Contact forces on a line: energy bounds for ABCD with masses 3 : 1 : 1 : 1

Particles on a continuous line, at zero total momentum, have H = Σpᵢ²/2mᵢ − Σgᵢⱼ δ(xᵢ − xⱼ), with ħ = 1, masses m_A = 3, m_B = 1, m_C = 1 and m_D = 1, and couplings g_AB = 2, g_AC = 0, g_AD = 2, g_BC = 3, g_BD = 0 and g_CD = −1. Bound the bottom E of the spectrum of ABCD, and test its stability.

Bounds given as decimals are rounded outwards (lower ones down, upper ones up), and decimal values of ε down. Percentages come from the printed numbers.

Pairs. If the kinetic energy is shared out as Σaᵢⱼpᵢⱼ², with pᵢⱼ conjugate to xᵢ − xⱼ, each attractive pair contributes at least −g²/4a. With μ the reduced mass, the naive a = 1/(6μ) drops the pairs' overall motion, and Hall and Post's a = (mᵢ + mⱼ)/(2μΣm) does not. Their optimized version also mixes spectators' momenta into each pᵢⱼ (particles are numbered alphabetically). Percentages are gaps to the best upper bound, relative to its size.
The attractive pairs AB, AD and BC get a = (2/9, 2/9, 1/3) and E ≥ −9/2 − 9/2 − 27/4 = −63/4 (220%), or a = (4/9, 4/9, 1/3) and E ≥ −9/4 − 9/4 − 27/4 = −45/4 (128%). With p₁₂ = (p₁ − p₂)/2 − (23/182)p₃ + (61/182)p₄, p₁₄ = (p₁ − p₄)/2 + (91/242)p₂ + (43/121)p₃ and p₂₃ = (p₂ − p₃)/2 + (79/430)p₁ + (69/430)p₄, the shares can be a = (0.5642, 0.6503, 0.9204), rounded down, and E ≥ −5.755 (17%).

Orderings. Cut space into the orderings of the particles, and split each contact's g into shares y and y′ for the two orderings that meet there. In one ordering, give the particles numbers u that step up by y from left to right. Completing the squares |∂ᵢΨ + 2mᵢuᵢΨ|², with Σmu shifted to 0, absorbs those shares and leaves the energy ε = −2[Σmu² − (Σmu)²/Σm], so E ≥ min ε. One choice is y = g/2. Another is Barta's, 2mᵢuᵢ = −∂ᵢ ln ψ for ψ = exp(−Σκᵢⱼ|xᵢ − xⱼ|) with κ = μg, and then ε is ψ's local energy. Mirror images are counted together.
Here κ = 3/2 (AB), 0 (AC), 3/2 (AD), 3/2 (BC), 0 (BD) and −1/2 (CD).
ordering | ε for y = g/2 | 2mu from ψ | its ε
ABCD | −149/12 | −3, 0, 2, 1 | −4
ABDC | −29/12 | −3, 0, 2, 1 | −4
ACBD | −6 | −3, −1, 3, 1 | −7
ACDB | −2/3 | −3, −1, 1, 3 | −7
ADBC | −39/4 | −3, 2, 0, 1 | −4
ADCB | −77/12 | −3, 2, −2, 3 | −10
BACD | −7/4 | −3, 0, 2, 1 | −7
BADC | −53/12 | −3, 0, 2, 1 | −7
BCAD | −77/12 | −3, 2, 0, 1 | −7
BDAC | −8/3 | −3, −1, 3, 1 | −7
CABD | −8/3 | −1, −3, 3, 1 | −7
CBAD | −173/12 | −1, 0, 0, 1 | −1
Halving is limited by CBAD, where u = (0, 3/2, 5/2, 7/2) and E ≥ −2[133/4 − (25/2)²/6] = −173/12 (193%). Barta's choice is limited by ADCB, and gives E ≥ −10 (103%).

Best shares. Maximizing min ε, with y + y′ ≥ g at each contact, is a convex problem, whose solution is rounded here. The last column compares its multipliers with the orderings' probabilities in the best one-term trial state, each rounded so that they add up to 1.
ordering | y | ε | probability
ABCD | 0.59, 1.13, −0.61 | −5.179 | 0.058 / 0.064
ABDC | 0.78, 0.86, −0.39 | −5.232 | 0.050 / 0.052
ACBD | −0.14, 1.87, −1.05 | −5.233 | 0.060 / 0.052
ACDB | 0.15, 0.6, 1.05 | −5.220 | 0.013 / 0.025
ADBC | 1.22, −0.86, 1.29 | −5.204 | 0.089 / 0.097
ADCB | 1.21, −1.6, 1.71 | −5.191 | 0.103 / 0.058
BACD | 1.41, 0.73, −0.43 | −5.174 | 0.074 / 0.073
BADC | 1.22, 0.98, −0.57 | −5.225 | 0.073 / 0.059
BCAD | 1.94, −0.73, 0.79 | −5.211 | 0.150 / 0.138
BDAC | 0.68, 1.02, −0.15 | −5.161 | 0.055 / 0.049
CABD | 0.14, 1.63, −0.68 | −5.174 | 0.124 / 0.101
CBAD | 1.06, 0.37, 0.78 | −5.234 | 0.151 / 0.232
So E ≥ −5.234, and with six decimals in y, E ≥ −5.203 (5.6%, 0.1 s).

Upper bounds. The state exp(−Σ c × gap between neighbours) is continuous if each rate c depends only on the two groups that the gap separates, and an ordering then has weight Π1/c, as does its mirror image.
Barta's ψ has c = 3 (A|BCD), 3 (B|ACD), 1 (C|ABD), 1 (D|ABC), 3 (AB|CD), 4 (AC|BD) and 1 (AD|BC), and the weighted mean of its ε gives E ≤ −17/4. Rates (3.1, 2.7, 1.6, 1.3, 3.2, 3.9, 1.7) give −4.806, and a sum of six such terms gives −4.926 (1.8 s).

Result. The same method bounds the fragments, whose energies are the break-up thresholds. For the whole cluster, −5.203 ≤ E ≤ −4.926. The thresholds obey E(ABC) ≥ −4.175, E(BC) + E(AD) ≥ −3.750, E(ABD) ≥ −3.049 and E(BCD) ≥ −2.251, and the rest are no lower than the last, so ABCD is stable by at least 0.75.